Local-energy lower bounds in the S sector of charges −2, −1, +4 with masses 1, 3, 6

Particles 1, 2 and 3 have charges −2, −1, +4 and masses 1, 3, 6, and move in continuous space. With ħ = 1,
H = p₁²/2 + p₂²/6 + p₃²/12 − 8/r₁ − 4/r₂ + 2/r₁₂,
where r₁ and r₂ are measured from particle 3 and p₃ = −p₁ − p₂.
The S sector has L = 0 and even parity. Its continuum starts at E∞ = −192/7, the 1s energy of the pair (1, 3), whose reduced mass is 6/7. Bound the bottom E₁ of its spectrum from below without knowing any higher level, with gaps relative to the binding energy B = E∞ − E₁.

Bounds and the final range are rounded outwards (lower ends down, upper ends up). Gaps come from the printed numbers.

Barta's inequality. Take φ = exp(−S), which needn't be normalizable. Writing ψ = φf gives ⟨H⟩ = ∫ |φ|² Σᵢ|∇ᵢf|²/(2mᵢ) + ⟨Hφ/φ⟩, so E₁ is at least the infimum of the local energy Hφ/φ = V + Σᵢ(ΔᵢS − |∇ᵢS|²)/(2mᵢ). The poles of the potential V cancel if S's slope in each distance is exactly that pair's reduced mass times its attraction, here (6/7) × 8, 2 × 4 and −0.75 × 2. That gives S₀ = (48/7)r₁ + 8r₂ − 1.5r₁₂ and, with θᵢ the angle at particle i,
Hφ/φ = −629/14 + (72/7) cos θ₁ + 4 cos θ₂ − (64/7) cos θ₃.
This is least on a straight line, since a stationary triangle would need all three cosines' coefficients to share a strict sign. With particle 1, 2 or 3 in the middle it is −845/14, −669/14 or −21.5, so E₁ ≥ −845/14. Dropping the repulsion and p₃² gives −56, which is better. From above, 126 Hylleraas terms give E₁ ≤ −34.976, which sets the scale B ≈ 7.547.

Cubic corrections. Take S = S₀ + P/(ℓ² + r₁² + r₂²) with ℓ = 0.4, where the cubic P leaves those slopes unchanged wherever two particles meet. Hφ/φ is concave in P, so the best P solves a convex problem. Its terms were dropped one at a time, always the one least missed on a sample of triangles. The table admits them in the reverse order, and gives the best bound so far:
term added | E₁ ≥ | gap/B
r₁₂² | −845/14 | 3.4
r₂(r₁² − r₁₂²) | −52.4 | 2.3
r₁³ | −47.3 | 1.6
r₂³ | −46.5 | 1.5
r₁₂³ | −45.3 | 1.4
r₁(r₂² − r₁₂²) | −44.84 | 1.3
[r₁r₂(r₁ + r₂ − r₁₂) + r₁₂(r₁² + r₂²)/2] | −42.68 | 1.0
r₂² | −42.38 | 0.98
r₁² | −41.95 | 0.92
r₁₂(r₁² − r₂²) | −41.78 | 0.90
With all the terms, ℓ = 0.09 gives −43.82, ℓ = 0.2 gives −42.54 and ℓ = 1 gives −43.17.

Certificates. Clearing denominators turns Hφ/φ − E into a polynomial of degree 11, and its Bernstein coefficients are checked to be nonnegative on boxes of size and shape that cover all triangles, however large. With P's coefficients rounded, which can cost a little,
P = 0.32r₁₂² − 1.5r₂(r₁² − r₁₂²) proves E₁ ≥ −52.6;
P = 0.72r₁₂² − 1.4r₁³ − 0.71r₂³ − 0.69r₂(r₁² − r₁₂²) proves E₁ ≥ −46.6;
P = 0.27r₁² + 0.63r₂² + 0.67r₁₂² − 2.6r₁³ − 3.8r₂³ − 1.4r₁₂³ − 1.8r₁(r₂² − r₁₂²) − 2.2r₂(r₁² − r₁₂²) + 1.8[r₁r₂(r₁ + r₂ − r₁₂) + r₁₂(r₁² + r₂²)/2] proves E₁ ≥ −42.29. On a few triangles, the local energy of S₀ compares as follows with that for the last P, whose three parts use the unrounded slopes:
r₁, r₂, r₁₂ | Hφ/φ for S₀ | S's three slopes | V | terms linear in S | quadratic term | Hφ/φ
0.1, 0.2, 0.1 | −60.4 | 6.64, 7.14, −0.429 | −80.0 | 89.9 | −48.3 | −38.4
0.1, 0.2, 0.2 | −41.1 | 6.67, 7.27, 0.200 | −90.0 | 94.7 | −42.0 | −37.3
0.1, 0.2, 0.3 | −21.5 | 6.84, 7.53, 0.429 | −93.3 | 97.3 | −37.0 | −33.0
0.1, 0.5, 0.6 | −21.5 | 7.03, 4.67, 0.814 | −84.67 | 86.54 | −36.25 | −34.38
0.2, 0.1, 0.1 | −47.8 | 5.95, 7.99, −0.467 | −60.00 | 68.13 | −43.17 | −35.04
0.2, 0.3, 0.4 | −32.1 | 6.14, 6.29, 0.876 | −48.3333 | 42.5611 | −36.1234 | −41.8956
0.4, 0.5, 0.1 | −60.4 | 5.87, 5.44, −0.684 | −8.0 | 15.5 | −35.9 | −28.4
0.5, 0.2, 0.4 | −42.6 | 4.16, 7.66, 0.760 | −31.0 | 29.0 | −30.9 | −32.9

What holds the cubic bound down at ℓ = 0.4. The dual optimum (uncertified) is a distribution over the triangles where Hφ/φ is least. Each row merges nearby triangles and shows the heaviest:
weight | r₁, r₂, r₁₂
51% | 0.221, 0.278, 0.416
17% | 0.110, 0.110, ≈ 0 (flat)
12% | 0.220, 0.014, 0.206 (flat)
10% | infinitely large, as 1.00 : 1.00 : ≈ 0 (flat)
6% | infinitely large, as ≈ 0 : 1.00 : 1.00 (flat)
4% | ≈ 0, 0.247, 0.247 (flat)
< 1% | all others

Higher degrees. Take S = S₀ + P/(ℓ² + r₁² + r₂²)ⁿ, with P of degree 2n + 1 and ℓ from a coarse scan:
n | coefficients | ℓ | E₁ ≥ | gap/B | seconds
1 | 10 | 0.4 | −41.78 | 0.90 | 0.7
2 | 40 | 0.3 | −36.04 | 0.14 | 4
3 | 98 | 0.2 | −35.172 | 0.026 | 30
So −35.172 ≤ E₁ ≤ −34.976. The binding energy lies between 7.547 and 7.744.